Sobolev's inequality for an ellipsoidal well

A particle in three dimensions has H = −∇² − λv (ħ²/2m = 1), with v = 1/(s² + 1)² and s² = 2x² + 2xy + 4y² − yz + 4z². Enclose the coupling λ* above which it binds.

Bounds are rounded outwards (lower ones down, upper ones up). Their gap and ratio come from the rounded numbers as printed.

Sobolev's inequality ∫|∇ψ|² ≥ 3(π/2)^(4/3)‖ψ‖₆² and Hölder's exclude binding while λ(∫v^(3/2))^(2/3) ≤ 3(π/2)^(4/3). The form s² has the matrix [[2, 1, 0], [1, 4, −1/2], [0, −1/2, 4]], with determinant 55/2 and trace 10. As ∫s²v^(3/2) ds = π/16, ∫v^(3/2) = 4π·(π/16)/√(55/2) = √110·π²/220, and λ* ≥ 3(55/2)^(1/3) > 9.05.

For a trial function f(s), cut off far out, |∇s|² averages to a third of the trace. Here f = 1/√(s² + 1) has ∫s²f′² ds = 3π/16 and ∫s²vf² ds = π/16, so λ* ≤ (10/3)·(3π/16)/(π/16) = 10.

So 9.05 ≤ λ* ≤ 10.00, a gap of 9.5% of the upper bound. The bounds' ratio is 1.10, of which a factor 1.10 is the arithmetic over the geometric mean of the matrix's eigenvalues.